C₂¹¹⁺ at a bond length of 4, lowest πg state: from a local energy fitted at a few configurations to a proof

An electron moves around two fixed nuclei on the z axis: A, of charge 6, at z = −2, and B, of charge 6, at z = 2. Its distances are a from A and b from B. E is the lowest level with angular momentum 1 about the z axis that is odd in z. In atomic units, without the constant Coulomb energy between A and B,
  H = −∇²/2 + V, with V = −6/a − 6/b.
A large variational calculation gives E ≈ −5.99023 (computed), and the continuum for this symmetry starts at 0. The task is to prove a lower bound without a basis set.

The configurations are |a − b| ≤ 4 ≤ a + b. Let c = (a² + b² − 16)/(2ab), the cosine of the angle between the directions to A and B. Also z = (a² − b²)/8. The lowest state is unique and has no nodes beyond those that its symmetry forces, so it is χ times a function of a and b that is symmetric in a and b, where χ = (x + iy)z. As ∇²χ = 0, ∇²(χf) = χΔf, where Δf = ∇²f + 2∇χ·∇f/χ. Then
  |∇a|² = 1, |∇b|² = 1, ∇a·∇b = c, Δa = 4/(az) + 6/a, Δb = 6/b − 4/(bz).

The local energy of φ = χ exp(−S) is
  W = Hφ/φ = V + ΔS/2 − |∇S|²/2.
For any state ψ of this form, integration by parts gives ⟨ψ|H − W|ψ⟩ = ∫|∇ψ − ψ∇φ/φ|²/2 ≥ 0, so E ≥ inf W (Barta's inequality). Here S must be finite inside the region. It may have cusps, but no kink across a surface, which would add a delta function to W. It is easy to choose the coefficients that maximize the lowest W on a sample of configurations, but that proves nothing, since the optimum tends to push W down wherever it is not sampled. So minimize W numerically to find a counterexample, a simple configuration where W is lower, add it to the sample, and optimize again. The coefficients are rounded one at a time, optimizing the rest again. Rounding can lower W a little. The final bound is a round number just below inf W, and its gap to E comes from the printed numbers. Where W can diverge, the constraint is that its leading coefficient is not negative. Limits are for ε → 0⁺.

Take S = α(a + b) + β(a − b)² + γ ln(2 + a + b), for which
  ∂S/∂a = α + 2β(a − b) + γ/(2 + a + b),
  ∂S/∂b = α − 2β(a − b) + γ/(2 + a + b),
  ΔS = 4α/(az) + 8β(a − b)/(az) − 4α/(bz) + 8β(a − b)/(bz) + 6α/a + 12β(a − b)/a + 6α/b − 12β(a − b)/b + 4β − 4βc + 4γ/(az(2 + a + b)) − 4γ/(bz(2 + a + b)) + 6γ/(a(2 + a + b)) + 6γ/(b(2 + a + b)) − 2γ/(2 + a + b)² − 2γc/(2 + a + b)².
The last two terms of S were picked by scanning about 11 simple ones, with constants sized from the variational wave function. That scan already optimized S over all configurations, and proved E ≥ −6.176 with
  S = 1.614(a + b) − 0.165(a − b)² + 1.2 ln(2 + a + b).
Here the coefficients are found again from a sample, and the known optimum's gap to E sets how finely to round, and when to stop.

Begin with a sample of typical configurations, drawn at random from the variational wave function and moved to the nearest points of a coarse grid:
  a = 3.75, b = 0.75 (on the side of B): W ≈ −9.6 + 3.536α − 5.333β + 0.5261γ − (0.8692α + 0.1337γ)² − (6.693β)²
  a = 4, b = 1 (on the side of B): W ≈ −7.5 + 2.95α − 3.75β + 0.39847γ − (1.0607α + 0.15152γ)² − (5.6125β)²
  a = 4.375, b = 0.625 (on the side of B): W ≈ −10.97 + 4.315α − 18.45β + 0.5829γ − (1.283α + 0.1833γ)² − (4.464β)²
  a = 3.85, b = 0.35 (on the side of B): W ≈ −18.701 + 6.5235α − 28.015β + 1.0364γ − (0.78009α + 0.12582γ)² − (8.2572β)²

Round 1. The best coefficients for the sample are about γ = −12, β = −0.163 and α = 3.72, and the lowest W in it is then −6.059.
A counterexample is a = 1/ε + 4, b = 1/ε (far away, on the axis, on the side of B), where
  W → −2α².
With these coefficients that is −27.7. Add it to the sample.

Round 2. The best coefficients for the sample are about γ = 0.47, β = −0.164 and α = 1.744, and the lowest W in it is then −6.092.
A counterexample is a = 7, b = 3 (on the axis, on the side of B), where
  W = −2α² − αγ/3 − γ²/72 + 142α/105 − 64β/21 + 83γ/840 − 20/7.
With these coefficients that is −6.312. Add it to the sample.

Round 3. The best coefficients for the sample are about γ = 1, β = −0.164 and α = 1.66, and the lowest W in it is then −6.094.
A counterexample is a = 4.8, b = 1.4 (on the side of B), where
  W ≈ −5.5357 + 2.3838α − 4.8988β + 0.26588γ − (1.2921α + 0.15758γ)² − (3.9084β)².
With these coefficients that is −6.222. Add it to the sample.

Round 4. The best coefficients for the sample are about γ = 2.2, β = −0.164 and α = 1.47, and the lowest W in it is then −6.101.
A counterexample is a = 4.1, b = 0.7 (on the side of B), where
  W ≈ −10.0348 + 3.85598α − 11.4704β + 0.540532γ − (1.10747α + 0.162863γ)² − (5.9806β)².
With these coefficients that is −6.204. Add it to the sample.

Round 5. The best coefficients for the sample are about γ = 0.6, β = −0.176 and α = 1.694, and the lowest W in it is then −6.163.
A counterexample is a = 3.6, b = 0.4 (between A and B, on the side of B), where
  W = −81.92β² + 50α/9 − 148β/9 + 25γ/27 − 50/3.
With these coefficients that is −6.343. Add it to the sample.

Round 6. The best coefficients for the sample are about γ = 0.86, β = −0.166 and α = 1.663, and the lowest W in it is then −6.169.
A counterexample is a = 3.7, b = 0.3 (between A and B, on the side of B), where
  W = −92.48β² + 800α/111 − 3292β/111 + 400γ/333 − 800/37.
With these coefficients that is −6.228. Add it to the sample.

Round 7. The best coefficients for the sample are about γ = 1.1, β = −0.16 and α = 1.631, and the lowest W in it is then −6.175.
No configuration is much lower now. With S = 1.631(a + b) − 0.16(a − b)² + 1.1 ln(2 + a + b), the inequality W ≥ −6.19, with its denominators cleared, was verified rigorously for all configurations by Bernstein subdivision. That proves E ≥ −6.19, which leaves a gap of 0.20 to the computed E. This bound is worse than the −6.176 that the scan had already proved. Without rounding, the lowest W in the sample could reach −6.172 (computed). So no coefficients can give more than about that, and the rest of the gap needs more terms.